Bounds from closed walks for the Hubbard model on a two-dimensional net with four-rings, hexagons and four sites per cell at n = 1

Spin-½ electrons move on an infinite two-dimensional lattice with sites A, B, C and D in each cell. Each cell's bonds, with the far end's cell offset in brackets, are of four types:
  α: A–B, with t = 1
  β: A–D, B–C, C–B(0,1), D–A(0,1), with t = 1
  γ: C–D, with t = 1
  δ: D–C(1,0), with t = 2
Coordination numbers are 3 for A and B, and 4 for C and D.

  H = −Σ_bonds t T_ij + Σ_sites U d_i,

with T_ij = Σ_σ (c†_iσ c_jσ + h.c.), n_i = n_i↑ + n_i↓ and d_i = n_i↑ n_i↓. Here U = 16. There is n = 1 electron per site, and e is the ground-state energy per site. What do closed walks prove about e and ⟨d⟩?

Bounds are rounded outwards (lower ones down, upper ones up). Gaps come from the printed bounds, as does the percentage after “at least”, which is rounded down.

The Langer–Mattis bound. The lattice is bipartite, with A and C on one side and B and D on the other, so averaging over particle–hole conjugation makes every ⟨n_iσ⟩ = ½. Then b_iσ = (2n_i,−σ − 1)c_iσ has {b, b†} = 1 and ⟨{c, b†}⟩ = 0, so c and b obey Pauli's principle as two orbitals would. Since d = (c†b + b†c)/4 + n_σ/2, H is quadratic in them apart from U/4 per site, and a level ε of the hopping matrix gives the block [[ε, 2], [2, 0]] for each spin. Filling the negative levels gives
  e ≥ 4 − avg √(ε² + 16),
where avg is the mean over that matrix's spectrum. The Fermi sea in a staggered magnetic field ±Δ has ⟨d_i⟩ = ¼ − m_i², m_i being its staggered shift of ⟨n_i↑⟩. With |U|m² ≥ 2Δm − Δ²/|U|,
  e ≤ 4 + Δ²/16 − avg √(ε² + Δ²).

At wave vector k the levels solve ε⁴ − (10 + 4 cos k₁ + 4 cos k₂)ε² + 7 − 4 cos k₁ + 4 cos k₂ − 4 cos(k₁ + k₂) − 4 cos(k₁ − k₂) + 2 cos 2k₂ = 0. Let w count the walks of j steps to each site, weighted by the product of their t. Then Σw², averaged over the start, is M_2j = avg ε^2j.
  From A (and likewise B), by j:
    1: 1 on D(0,−1), B, D. Σw² = 3.
    2: 3 on A; 2 on C(0,−1), C, C(1,−1), C(1,0); 1 on A(0,−1), A(0,1). Σw² = 27.
    3: 10 on D(0,−1), D; 7 on B; 4 on D(−1,−1), D(−1,0), B(1,0); 3 on B(0,−1), B(0,1); 2 on B(1,−1), D(1,−1), D(1,0), B(1,1); 1 on D(0,−2), D(0,1). Σw² = 333.
    4: 28 on 4 sites; 27 on A; 14 on A(0,−1), A(0,1); 8 on A(−1,0), A(1,0); 4 on 12 sites; 1 on A(0,−2), A(0,2). Σw² = 4579.
    5: 125 on D(0,−1), D; 83 on B; 72 on D(−1,−1), D(−1,0); 64 on B(1,0); 48 on D(1,−1), D(1,0); 46 on B(0,−1), B(0,1); 36 on B(1,−1), B(1,1); 27 on D(0,−2), D(0,1); 16 on B(−1,0); 12 on D(−1,−2), D(−1,1); 8 on 7 sites; 5 on B(0,−2), B(0,2); 4 on 6 sites; 1 on D(0,−3), D(0,2). Σw² = 66633.
  From C (and likewise D), by j:
    1: 2 on D(−1,0); 1 on B, D, B(0,1). Σw² = 7.
    2: 7 on C; 2 on A(−1,0), C(−1,0), A(−1,1), A, A(0,1), C(1,0); 1 on C(0,−1), C(0,1). Σw² = 75.
    3: 20 on D(−1,0); 15 on D; 10 on B, B(0,1); 4 on D(−2,0), D(−1,−1), B(−1,0), B(−1,1), D(−1,1); 3 on D(0,−1), D(0,1); 2 on B(1,0), D(1,0), B(1,1); 1 on B(0,−1), B(0,2). Σw² = 937.
    4: 75 on C; 36 on C(−1,0), C(1,0); 28 on 4 sites; 22 on C(0,−1), C(0,1); 8 on 4 sites; 4 on 10 sites; 1 on C(0,−2), C(0,2). Σw² = 12739.
    5: 242 on D(−1,0); 203 on D; 125 on B, B(0,1); 84 on 3 sites; 72 on B(−1,0), B(−1,1); 70 on D(0,−1), D(0,1); 52 on D(1,0); 48 on B(1,0), B(1,1); 27 on B(0,−1), B(0,2); 20 on D(−2,−1), D(−2,1); 12 on 4 sites; 8 on 5 sites; 6 on D(−1,−2), D(−1,2); 5 on D(0,−2), D(0,2); 4 on 3 sites; 1 on B(0,−2), B(0,3). Σw² = 182997.
Carried on to j = 6, this gives M_2 = (2 × 3 + 2 × 7)/4 = 5, M_4 = (2 × 27 + 2 × 75)/4 = 51, M_6 = (2 × 333 + 2 × 937)/4 = 635, M_8 = (2 × 4579 + 2 × 12739)/4 = 8659, M_10 = 124815 and M_12 = 1868637.

In x = ε², the square root has negative even derivatives and positive odd ones. So Gauss's quadrature overestimates its mean, and Radau's, with an extra node at x = 0, underestimates it.
  One Gauss node, at M_2: e ≥ 4 − √(5 + 16) ≥ −0.5826.
  One Radau node, at M_4/M_2 = 10.2 with weight M_2²/M_4 = 25/51, and Δ = 7.7: 4 + 3.705625 − (26/51) × 7.7 − (25/51)√(10.2 + 59.29) gives e ≤ −0.3061.
More nodes are zeros of the orthogonal polynomials P_(j+1) = εP_j − a_j P_(j−1), with a_j = 5, 5.2, 287/65, 16385/3731, ≈5.3491, ≈3.5729. Numbers marked ≈ are rounded from exact fractions, which the later steps use. An equation with ≈ has rounded coefficients, and the nodes solve the exact one. Each sum is of weight × square root, and its bound is certified from unrounded values.
  Gauss, to M_6: 13x² − 190x + 287 = 0 at 1.71078 and 12.90461; 0.70616 × 4.20842 + 0.29384 × 5.37630 ≈ 4.55159, so e ≥ −0.5516.
  Radau, to M_8, Δ = 7.7: 287x² − 5455x + 19192 = 0 at 4.66147 and 14.34550; 0.34150 × 7.70000 + 0.45916 × 7.99697 + 0.19934 × 8.58111 ≈ 8.01200, so e ≤ −0.3063.
  Gauss, to M_10: 3277x³ − 79815x² + 475332x − 386990 = 0 at 0.96402, 7.91491 and 15.47719; 0.56047 × 4.11874 + 0.30982 × 4.89029 + 0.12971 × 5.61045 ≈ 4.55127, so e ≥ −0.5513.
  Radau, to M_12, Δ = 7.7: x³ − 27.929x² + 212.96x − 357.02 ≈ 0 at 2.32791, 9.56171 and 16.03942; 0.22854 × 7.70000 + 0.41648 × 7.84971 + 0.25676 × 8.29769 + 0.09822 × 8.67925 ≈ 8.01200, so e ≤ −0.3063.
Walks of 16, 24 or 32 steps give −0.5513 ≤ e ≤ −0.3063, in <0.1 s. By Radau's rule the lower formula is at most −0.5512.

Anderson's bound instead spreads one cell of H − μN over equivalent terms of an operator h on the sites A00 B00 C00 D00 A01 C10, numbered from 1, and takes its lowest level over all particle numbers. Sites are named by position, so B10 is site B of cell (1,0). The best weights, at μ = 8, round to
  h = −T_12 − 2.32 T_14 − 0.31 T_23 − 1.37 T_45 − T_34 − 2 T_46 + 22.3 d_1 + 6.01 d_2 + 3.69 d_5 − 0.13 d_3 + 29.94 d_4 + 2.19 d_6 − 11.15 n_1 − 3.01 n_2 − 1.84 n_5 + 0.06 n_3 − 14.97 n_4 − 1.09 n_6.
With 0, 1, 2, … electrons the lowest levels are about 0.00, −16.45, −27.55, −30.57, −32.75, −33.986, −33.987, −33.995, −32.75, −30.56, −27.55, −16.45, 0.00. The proved minimum gives e ≥ [−33.9949 + 8 × 4]/4 ≥ −0.4988. A separate certificate, not shown, has less rounded coefficients, and its own minimum over all particle numbers gives −0.4968.
Below, U varies, and the best bounds' gap is relative to |upper bound|.
U | Langer–Mattis | cluster | upper bound | gap
4 | −1.2321 | −1.3459 | −0.9870 | 25%
8 | −0.8902 | −0.9031 | −0.5803 | 53%
16 | −0.5513 | −0.4968 | −0.3063 | 62%
32 | −0.3012 | −0.2466 | −0.1554 | 59%
64 | −0.1548 | −0.1207 | −0.0780 | 55%
The cluster is better at U = 16, 32 and 64. At large U the two formulas tend to −10/|U| and −5/|U|.

At U = 16, a matrix-product state of bond dimension 120 on independent strips improves the upper bound to −0.3696, so at least 25% of the gap between the two 32-step bounds lies on the upper side. Thus −0.4968 ≤ e ≤ −0.3696. The lower bound comes from the separate certificate for the cluster. Since e is concave in U with slope ⟨d⟩, the chord to U = 32 gives ⟨d⟩ ≥ (−0.2466 + 0.3696)/16 ≥ 0.007, and that to U = 8 gives ⟨d⟩ ≤ (−0.3696 + 0.8902)/8 ≤ 0.066. Uncertified, the lower formula's slope is 0.027, and the best trial state has 0.021.